The ground-state spin of Mn₁₀ as a 10-site fragment of the face-centred cubic lattice

Sites 1, 3, 5, 10 are Mn³⁺ (s = 2); sites 2, 4, 6, 7, 8, 9 are Mn⁴⁺ (s = 3/2). H = Σ J Sᵢ·Sⱼ over 20 bonds (model values, cm⁻¹):
J = 20 on 2–4, 2–6, 4–6, 4–7, 4–8, 4–9, 6–8, 6–9, 7–8, 8–9
J = 10 on 1–3, 5–10
J = −10 on 1–2, 1–4, 3–4, 3–7, 5–6, 5–8, 6–10, 8–10
Without diagonalizing, which total spin from 0 to 17 has the least energy E(S)? M is the total Sᶻ.

Bounds are rounded outwards (lower ones down, upper ones up) unless marked “about”. Differences and the percentage come from the printed bounds.

Lieb–Mattis fails on the loop 1–2–4–1, with its 1 antiferromagnetic bond. A best collinear state turns 3…7 down and frustrates 1–4, 4–6, 4–7, 5–8, 6–10, 8–9, for an energy −770 + 2×225 = −320 and |M| = 0.

S(A) sums the spins on the sites A, and a ⊗ b → c gives the sizes of two spins and of their sum. In a coupled state Sᵢ acts as gᵢS(A) (projection theorem), with g = 1 at first. Joining A to B adds the energy K times the product S(A)·S(B), where K = Σ J gᵢgⱼ over the bonds between them:
  Align S(2,8) to 3: g = 1/2.
  Align S(3,7) to 7/2: g = 3/7 for s = 3/2 and 4/7 for s = 2, inner bonds −10×3 = −30.
  Align S(4,6) to 3: g = 1/2, inner bonds 20×2.25 = 45.
  S(4,6) with S₉, 3 ⊗ 3/2 → 3/2: product (3.75 − 12 − 3.75)/2 = −6, K = 2×20×(1/2) = 20, energy −120; g scales by (12 − 6)/3.75 = 8/5 and −3/5.
  S₅ with S₁₀, 2 ⊗ 2 → 0: product (0 − 6 − 6)/2 = −6, K = 10, energy −60.
  S(2,8) with S(4,6,9), 3 ⊗ 3/2 → 3/2: product (3.75 − 12 − 3.75)/2 = −6, K = 4×20×(1/2)×(4/5) + 20×(−3/5)×(1/2) = 26, energy −156; g scales by (12 − 6)/3.75 = 8/5 and −3/5.
  S₁ with S(2,4,6,8,9), 2 ⊗ 3/2 → 7/2: product (15.75 − 6 − 3.75)/2 = 3, K = −10×(4/5) − 10×(−12/25) = −3.2, energy −9.6; g scales by (6 + 3)/15.75 = 4/7 and 3/7.
  S(1,2,4,6,8,9) with S(3,7), 7/2 ⊗ 7/2 → 0: product (0 − 15.75 − 15.75)/2 = −15.75, K = 10×(4/7)×(4/7) − 10×(−36/175)×(4/7) + 20×(−36/175)×(3/7) + 20×(12/35)×(3/7) = 1376/245, energy −3096/35.
So min E ≤ −30 + 45 − 120 − 60 − 156 − 9.6 − 3096/35 = −14667/35, with S = 0. A matrix-product state certifies E(0) ≤ −454.09. Any sector with a lower bound above that is out.

Split H − 70M into solvable pieces, whose minima add up to a lower bound. M′ is a piece's own M:
  −10 S₁·S₂ is least at 2 ⊗ 3/2 → 7/2: 10×(−3) = −30; likewise S₃·S₇
  10 S₁·S₃ − 65M′ is least at 2 ⊗ 2 → 4: 10×4 − 65×4 = −220
  −10 S₁·S₄ is least at 2 ⊗ 3/2 → 7/2: 10×(−3) = −30; likewise S₃·S₄
  10 S₂·S₆ − 20M′ is least at 3/2 ⊗ 3/2 → 1: 10×(−2.75) − 20×1 = −47.5; likewise S₇·S₈
  −10 S₅·S₆ is least at 2 ⊗ 3/2 → 7/2: 10×(−3) = −30; likewise S₅·S₈, S₆·S₁₀ and S₈·S₁₀
  10 S₅·S₁₀ − 70M′ is least at 2 ⊗ 2 → 4: 10×4 − 70×4 = −240
  10 S₄·S(2,7,9) − 30M′ is least at 3/2 ⊗ 9/2 → 3: 10×(−8.25) − 30×3 = −172.5
  5 S(2,4,6)² − 15M′ is least at spin 1/2: 5×0.75 − 15×(1/2) = −3.75; likewise S(4,7,8)²
  5 S(6,8,9)² − 25M′ is least at spin 3/2: 5×3.75 − 25×(3/2) = −18.75
  5 S(4,6,8,9)² − 10M′ is least at spin 0: 5×0 − 10×0 = 0
Bonds in several pieces get their full J: 2×10 = 20 on 2–4, 2–6, 4–6, 4–9, 6–8, 6–9 (and bonds equivalent by symmetry). The pieces' fields total 65 on 1, 3; 30 + 20 + 15 = 65 on 2, 7; 30 + 2×15 + 10 = 70 on 4; 70 on 5, 10; 25 + 20 + 15 + 10 = 70 on 6, 8; 30 + 25 + 10 = 65 on 9. The field missing on single spins costs at most 2×5×2 + 3×5×(3/2) = 42.5. Subtract the squares' s(s+1) terms, 243.75. The sum is −2×30 − 220 − 2×30 − 2×47.5 − 4×30 − 240 − 172.5 − 2×3.75 − 18.75 − 42.5 − 243.75 = −1280, so at M = S, E(S) ≥ −1280 + 70S. That reaches −454.09 at S ≈ 11.80, and excludes S ≥ 12.

A moment bound minimizes ⟨H⟩ requiring only ⟨O†O⟩ ≥ 0 for spin polynomials O of a given degree (at degree 3, scalars and vectors on connected sites), and that S² acts as S(S+1) in the moments used. Optimality adds two facts about a sector's lowest state: ⟨[H, Sᵢ·Sⱼ×Sₖ]⟩ = 0, and ⟨[O, [H, O]]⟩ ≥ 0 for O = Σ c Sᵢ·Sⱼ. Certified bounds on E(S) (costs are for S = 0), with a dash where one wasn't run:
S | multiplets | degree 1 (22 moments, <0.1 s) ≥ | degree 2 (416, 0.3 s) ≥ | + optimality (416, 0.5 s) ≥ | + degree 3 (2889, 14 s) ≥ | trial ≤
0 | 7550 | −572.37 | −464.83 | −462.92 | −456.37 | −454.09
1 | 21,390 | −572.62 | −462.66 | −460.67 | −454.05 | −452.54
2 | 31,781 | −569.45 | −457.31 | −455.03 | −447.78 | –
3 | 37,409 | −563.53 | −448.72 | – | – | –
4 | 38,085 | −554.94 | −436.95 | – | – | –
5 | 34,645 | −543.58 | −422.20 | – | – | –
6 | 28,569 | −529.45 | −404.50 | – | – | –
7 | 21,489 | −512.57 | −383.59 | – | – | –
8 | 14,767 | −492.77 | −359.02 | – | – | –
9 | 9255 | −468.95 | −330.16 | – | – | –
10 | 5265 | −440.78 | – | – | – | –
11 | 2697 | −408.00 | – | – | – | –
The spins not listed are already excluded.

Degree 1 removes S = 10 and 11; degree 2 removes S = 3 to 9; optimality removes none; degree 3 removes S = 1 and 2. E(0) is enclosed to 2.28 cm⁻¹ (0.50% of 454.09). So the ground state has S = 0, as the collinear state suggests. The lowest level of another spin lies between −454.05 + 454.09 = 0.04 and −452.54 + 456.37 = 3.83 cm⁻¹ higher. In H − hM, no higher spin crosses before h = 0.04 cm⁻¹, about 0.043 T at g = 2 (0.9337 cm⁻¹ per tesla).

Uncertified, symmetrized ⟨Sᵢ·Sⱼ⟩ at S = 0 in the last relaxation (trial state in brackets), for one bond of each symmetry class: 1.90 (2.00) on 1–2, −5.42 (−5.16) on 1–3, 0.30 (0.50) on 1–4, −1.75 (−1.53) on 2–4, −2.83 (−2.89) on 2–6, 0.75 (0.71) on 4–6, −2.97 (−3.12) on 4–9, 0.13 (0.00) on 5–6, −5.66 (−6.00) on 5–10, −2.09 (−2.21) on 6–8, −1.04 (−0.94) on 6–9.